Choosing moments to bound the energy of a C₁₂H₁₀ hydrocarbon with one square and one hexagon in the Pariser–Parr–Pople model

The molecule is C₁₂H₁₀, with the SMILES C=CC1=CC=C2C(=C)C=C2C1=C. Its 12 carbons, numbered in that order, have one π orbital each, and the 13 bonds are 1–2–…–8, 9–10–11–12, 3–11, 6–10 and 7–9. The Hamiltonian is H = −Σ tᵢⱼhᵢⱼ + U Σ nᵢ↑nᵢ↓ + Σ Vᵢⱼ(nᵢ − 1)(nⱼ − 1), where hᵢⱼ = Σσ (c†ᵢσ cⱼσ + h.c.) hops along a bond. The hopping tᵢⱼ is 2.6 eV on 1–2, 3–4, 5–6, 7–8, 9–10 and 11–12, and 2.2 eV on the other bonds, with U = 11.26 eV. The geometry is idealized as flat, with bonds of 1.4 Å, regular rings, radial bonds from the rings and 120° angles in the chains; 1–2–3–11 is trans. The last sum has each pair of atoms once. At r Å apart, Vᵢⱼ is Ohno's form U/√(1 + (Ur/14.4)²) rounded to 0.01 eV, which at the shortest distances gives 7.59 eV at 1.40 Å, 6.11 eV at 1.98 Å and 5.25 eV at 2.425 Å.

E₀ is the lowest energy of this finite lattice model with 12 π electrons. Which of 11 families of constraints raise a lower bound on it most cheaply?

Bounds are rounded outwards (lower ones down, upper ones up), and in the table of candidates, shares between 1.5% and 2% are rounded down. Unless stated otherwise, gaps and percentages come from the printed numbers.

The Hückel levels are ±5.8151, ±4.4494, ±3.1888, ±2.6962, ±1.6330 and ±0.8504 eV, so 12 free electrons close a shell below a gap of 1.7008 eV, at a total of −37.27 eV. With the interaction, the best determinant found, which breaks spin symmetry with |n↑ − n↓| up to 0.44, gives E₀ ≤ −24.996 eV, and a Lanczos vector of spin 0 over 853,776 determinants gives E₀ ≤ −26.907 eV. Their difference, 1.911 eV, serves as the correlation energy.

A ground state makes the matrix ⟨A†B⟩ positive semidefinite for A, B in any list of operators, and has ⟨A†(Σnᵢ − 12)⟩ = 0, so the least ⟨H⟩ under these conditions is a lower bound. The first list has 1, cᵢσ, nᵢ, nᵢ↑nᵢ↓, cᵢ↑cᵢ↓, the spins Sᵢ and their adjoints. Averaging over spin rotations and particle–hole conjugation leaves 312 unknown moments, and the bound is −37.266 eV, which up to rounding is no better than dropping the interaction. No state has the optimal moments found. They make atom 7 empty, single and double with probabilities p₀ = 0.000, p₁ = 1.000 and p₂ = 0.000, for which Cauchy–Schwarz limits √(⟨h₆₇⟩² + ⟨h₇₈⟩² + ⟨h₇₉⟩²) to √(8p₁)(√p₀ + √p₂) = 0.00, yet they have √(0.581² + 1.770² + 0.713²) = 1.99.

At atom 3 the equations of motion are
  [c₃↑, H] = −2.2c₂↑ − 2.6c₄↑ − 2.2c₁₁↑ + 11.26n₃↓c₃↑ + φc₃↑,
  [n₃↓c₃↑, H] = 11.26n₃↓c₃↑ + φn₃↓c₃↑ − 2.2(n₃↓c₂↑ − S⁻₃c₂↓ + c†₂↓c₃↑c₃↓) − 2.6(n₃↓c₄↑ − S⁻₃c₄↓ + c†₄↓c₃↑c₃↓) − 2.2(n₃↓c₁₁↑ − S⁻₃c₁₁↓ + c†₁₁↓c₃↑c₃↓),
where φ = 7.59(n₂ − 1) + 7.59(n₄ − 1) + 7.59(n₁₁ − 1) + 5.25(n₁ − 1) + … is the potential of the other atoms.
They suggest some of these 11 candidates, each taken together with adjoints, spin-rotated images and i ↔ j:
- Hubbard operators: nᵢ↓cᵢ↑ on the 12 atoms
- hops: Σσ c†ᵢσ cⱼσ on the 13 bonds
- triplet pairs: cᵢ↑cⱼ↑ on the 13 bonds
- spin-dressed electrons: Sᶻᵢcⱼ↑ + S⁻ᵢcⱼ↓ on the 13 bonds
- pair-dressed holes: c†ⱼ↓cᵢ↑cᵢ↓ on the 13 bonds
- electron triples: cᵢ↑cᵢ↓cⱼ↑ on the 13 bonds
- spin-dressed Hubbard operators: Sᶻᵢ(nⱼ↓ − ½)cⱼ↑ + S⁻ᵢ(nⱼ↑ − ½)cⱼ↓ on the 13 bonds
- distant spin dressings: Sᶻᵢcₖ↑ + S⁻ᵢcₖ↓ on the 17 pairs i, k two bonds apart
- distant pairs: cᵢσ cₖσ′ on the 17 pairs i, k two bonds apart
- two-site density matrices: ρ ⪰ 0 on the 13 bonds
- three-site density matrices: ρ ⪰ 0 on the 19 connected triples

Each round tries every candidate left. The table gives the share of the remaining gap that it closes, and in brackets the moments that it adds. Of those that close at least 2% and a third of the round's largest share, the best per added moment is kept. A row ends when its family is kept. We stop after six rounds. Figures for sets whose bounds aren't printed use unrounded values.

candidate | round 1 | round 2 | round 3 | round 4 | round 5 | round 6
Hubbard operators | 53% (96) | 39% (83)
hops | 46% (286) | 33% (286) | 36% (286)
triplet pairs | 0% (78) | 0% (78) | 0% (78) | 0% (78) | 0.2% (59) | 0% (59)
spin-dressed electrons | 0% (280) | 28% (267) | 17% (397) | 46% (397)
pair-dressed holes | 34% (248) | 15% (248) | 2% (378) | 9% (359) | 24% (614) | 13% (538)
electron triples | 0% (188) | 0.1% (175) | 0% (175) | 0% (175) | 1.6% (156) | 1% (118)
spin-dressed Hubbard operators | 0% (318) | 11% (305) | 13% (397) | 18% (397) | 20% (614) | 14% (538)
distant spin dressings | 0% (421) | 1.6% (421) | 4% (591) | 23% (591) | 16% (919) | 5% (919)
distant pairs | 0% (476) | <0.1% (476) | 0% (442) | 5% (395) | 6% (395) | 1% (395)
two-site density matrices | 28% (13)
three-site density matrices | 54% (693) | 36% (680) | 29% (646) | 38% (570) | 33% (475)

round | added | moments | largest block | seconds for the kept set | E₀ ≥ | gap/correlation energy
1 | two-site density matrices | 325 | 13 | 0.2 | −34.380 | 391%
2 | Hubbard operators | 408 | 24 | 0.3 | −31.429 | 237%
3 | hops | 694 | 26 | 0.5 | −29.816 | 152%
4 | spin-dressed electrons | 1091 | 50 | 1.1 | −28.489 | 83%
5 | three-site density matrices | 1566 | 50 | 4.1 | −27.974 | 56%
6 | spin-dressed Hubbard operators | 2104 | 76 | 6.6 | −27.828 | 48%

The spin-dressed electrons work together with the two-site density matrices: they raise the bound by under 0.001 eV in round 1, but by 2.074 eV in round 2. Once the three-site density matrices are in, the gain from distant spin dressings falls from 0.252 eV to 0.055 eV. Leaving one family out of the final set multiplies its gap by 1.00 (two-site density matrices), 1.10 (Hubbard operators), 2.6 (hops), 1.78 (spin-dressed electrons), 1.38 (three-site density matrices) and 1.16 (spin-dressed Hubbard operators).

Here are some uncertified moments of the optima found, beside the trial state's. Spin correlations are left out where the energy needn't fix them yet.

moment | round 1 | round 2 | round 6 | trial state
⟨n₁↑n₁↓⟩ | 0.113 | 0.173 | 0.165 | 0.167
⟨n₂↑n₂↓⟩ | 0.113 | 0.193 | 0.184 | 0.183
⟨n₃↑n₃↓⟩ | 0.069 | 0.207 | 0.200 | 0.197
⟨n₄↑n₄↓⟩ | 0.066 | 0.201 | 0.192 | 0.188
⟨n₅↑n₅↓⟩ | 0.075 | 0.201 | 0.195 | 0.188
⟨h₁₂⟩ | 1.670 | 1.758 | 1.737 | 1.779
⟨h₂₃⟩ | 1.016 | 0.792 | 0.716 | 0.638
⟨h₃₄⟩ | 1.353 | 1.470 | 1.479 | 1.551
⟨h₃,₁₁⟩ | 0.827 | 0.775 | 0.754 | 0.659
⟨h₄₅⟩ | 1.152 | 0.996 | 0.927 | 0.809
⟨S₁·S₂⟩ | – | – | −0.428 | −0.444
⟨S₂·S₃⟩ | – | – | −0.086 | −0.063
⟨S₃·S₄⟩ | – | – | −0.312 | −0.334
⟨S₃·S₁₁⟩ | – | – | −0.086 | −0.065

The mean occupations per one-electron orbital, each rounded on its own, are:

level | round 1 | round 2 | round 6 | trial state
−5.8151 | 1.996 | 1.997 | 1.983 | 1.977
−4.4494 | 1.990 | 1.993 | 1.976 | 1.961
−3.1888 | 1.990 | 1.986 | 1.962 | 1.944
−2.6962 | 1.981 | 1.974 | 1.949 | 1.933
−1.6330 | 1.976 | 1.915 | 1.901 | 1.902
−0.8504 | 1.972 | 1.818 | 1.799 | 1.828
0.8504 | 0.028 | 0.182 | 0.201 | 0.172
1.6330 | 0.024 | 0.085 | 0.099 | 0.098
2.6962 | 0.019 | 0.026 | 0.051 | 0.067
3.1888 | 0.010 | 0.014 | 0.038 | 0.056
4.4494 | 0.010 | 0.007 | 0.024 | 0.039
5.8151 | 0.003 | 0.003 | 0.017 | 0.023

With the multipliers checked in interval arithmetic, the families kept give −27.828 ≤ E₀ ≤ −26.907 eV.